Proving the ground-state spin of a linear bridge between formally t₂g¹ and t₂g³ ions as the crystal field varies

The cluster has eight orbitals and eight electrons, with model parameters in eV:
- ion A: orbitals xz, yz and xy at ε = −0.2, with xz raised by 0.5; U = 4, J = 0.6
- ligand L: orbitals x and y at ε = 0; no interaction
- ion B: orbitals xz, yz and xy at ε = −6.6; U = 4, J = 0.6
Each atom has Σ εᵢnᵢ + U Σ nᵢ↑nᵢ↓, plus Kanamori's (U − 5J/2)nᵢnⱼ − 2J Sᵢ·Sⱼ + J(c†ᵢ↑c†ᵢ↓cⱼ↓cⱼ↑ + h.c.) for each pair of its orbitals. The hopping −t Σσ (c†ᵢσ cⱼσ + h.c.) has t = 0.7 for A(xz)–L(x), A(yz)–L(y), B(xz)–L(x) and B(yz)–L(y).

Let H(λ) be this Hamiltonian with λ eV added to the levels of A(xy) and B(xy). E(S) is the finite model's lowest energy with eight electrons and total spin S. Which spin is lowest at each point of 0 ≤ λ ≤ 4?

Lower bounds are rounded down, intervals where the spin is proved are rounded inwards, and those that contain a crossing outwards. Percentages come from the printed intervals.

Values on a grid prove nothing in between, but each E is a minimum of functions linear in λ, and so is concave. It therefore lies above the chord through any two lower bounds, between their points, and below the straight line ⟨H(λ)⟩ of any one trial state, whose slope is that state's occupation of the raised orbitals. The lower bounds below come from verified Cholesky factorizations (the numbers of multiplets are 1764 for S = 0, 2352 for S = 1 and 720 for S = 2; 33 s in all), and the lines from the lowest state at each point, rounded upwards.

λ | E(0) ≥ | line above E(0) | E(1) ≥ | line above E(1) | E(2) ≥ | line above E(2) | other spins ≥
0 | −12.8237 | −12.8236 + 2.0001λ | −14.3807 | −14.3806 + 2.0001λ | −14.3957 | −14.3956 + 2.0001λ | −11.7361
0.2 | −12.4237 | −12.8236 + 2.0001λ | −13.9807 | −14.3806 + 2.0001λ | −13.9957 | −14.3956 + 2.0001λ | −11.3361
0.3 | −12.2912 | −12.5914 + 1.001λ | −13.8670 | −14.1672 + 1.0011λ | −13.8457 | −14.1458 + 1.0008λ | −11.1361
0.5 | −12.0911 | −12.5914 + 1.0009λ | −13.6668 | −14.1671 + 1.0009λ | −13.6456 | −14.1458 + 1.0006λ | −10.7361
1 | −11.9142 | −12.0993 + 0.1853λ | −13.1664 | −14.1669 + 1.0006λ | −13.1453 | −14.1457 + 1.0005λ | −10.1243
2 | −11.8202 | −11.915 + 0.0475λ | −12.1660 | −14.1665 + 1.0004λ | −12.1450 | −14.1454 + 1.0003λ | −9.1242
2.38 | −11.8050 | −11.8849 + 0.0337λ | −11.7859 | −14.1664 + 1.0003λ | −11.7649 | −14.1453 + 1.0002λ | −8.7442
2.5 | −11.8012 | −11.8773 + 0.0305λ | −11.7230 | −11.7981 + 0.0301λ | −11.6449 | −14.1453 + 1.0002λ | −8.6242
3 | −11.7885 | −11.8522 + 0.0213λ | −11.7105 | −11.7729 + 0.0209λ | −11.1448 | −14.1452 + 1.0002λ | −8.1241
4 | −11.7724 | −11.8206 + 0.0121λ | −11.6949 | −11.7416 + 0.0117λ | −10.1447 | −14.145 + 1.0002λ | −7.1241

The lines above E(0) from λ = 3 and 4 meet at λ ≈ 3.435, at a height of −11.7790. The nearest rival chord, under E(1), is at −11.7037 there and clears both ends too, so S = 0 on that whole interval. Between λ = 0.2 and 0.3, the chord under E(1) minus the line −14.3956 + 2.0001λ above E(2) goes from 0.01488 to −0.07143, which gives S = 2 from 0.2 up to 0.217. Between λ = 0.3 and 0.2, the chord under E(2) minus the line −14.1672 + 1.0011λ above E(1) goes from 0.02117 to −0.02872, which gives S = 1 from 0.3 down to 0.258. Between λ = 2.38 and 2, the chord under E(1) minus the line −11.8849 + 0.0337λ above E(0) goes from 0.018794 to −0.3485, which gives S = 0 from 2.38 down to 2.361. The points were chosen one at a time, each near the middle of a long stretch that was still open. Using every interval's chords and the lines from its two ends, they decide this much:

point added | proved | share of the range left open
0 and 4 | S = 2 on (0, 0.01); S = 0 on (3.89, 4) | 97%
2 | S = 2 on (0, 0.01); S = 1 on (1.84, 2.35); S = 0 on (3.66, 4) | 79%
1 | S = 2 on (0, 0.01); S = 1 on (0.92, 2.35); S = 0 on (3.66, 4) | 56%
3 | S = 2 on (0, 0.01); S = 1 on (0.92, 2.35); S = 0 on (2.83, 4) | 35%
0.5 | S = 2 on (0, 0.02); S = 1 on (0.46, 2.35); S = 0 on (2.83, 4) | 23%
2.5 | S = 2 on (0, 0.02); S = 1 on (0.46, 2.35); S = 0 on (2.41, 4) | 13%
0.2 | S = 2 on (0, 0.21); S = 1 on (0.38, 2.35); S = 0 on (2.41, 4) | 5.8%
0.3 | S = 2 on (0, 0.217); S = 1 on (0.258, 2.358); S = 0 on (2.409, 4) | 2.3%
2.38 | S = 2 on (0, 0.217); S = 1 on (0.258, 2.359); S = 0 on (2.361, 4) | 1.1%

The quintet and the triplet cross somewhere in 0.217 ≤ λ ≤ 0.258. The triplet and the singlet cross somewhere in 2.359 ≤ λ ≤ 2.361. At λ = 2.38 their lines' slopes are 1.0003 and 0.0337, so raising λ favours the singlet.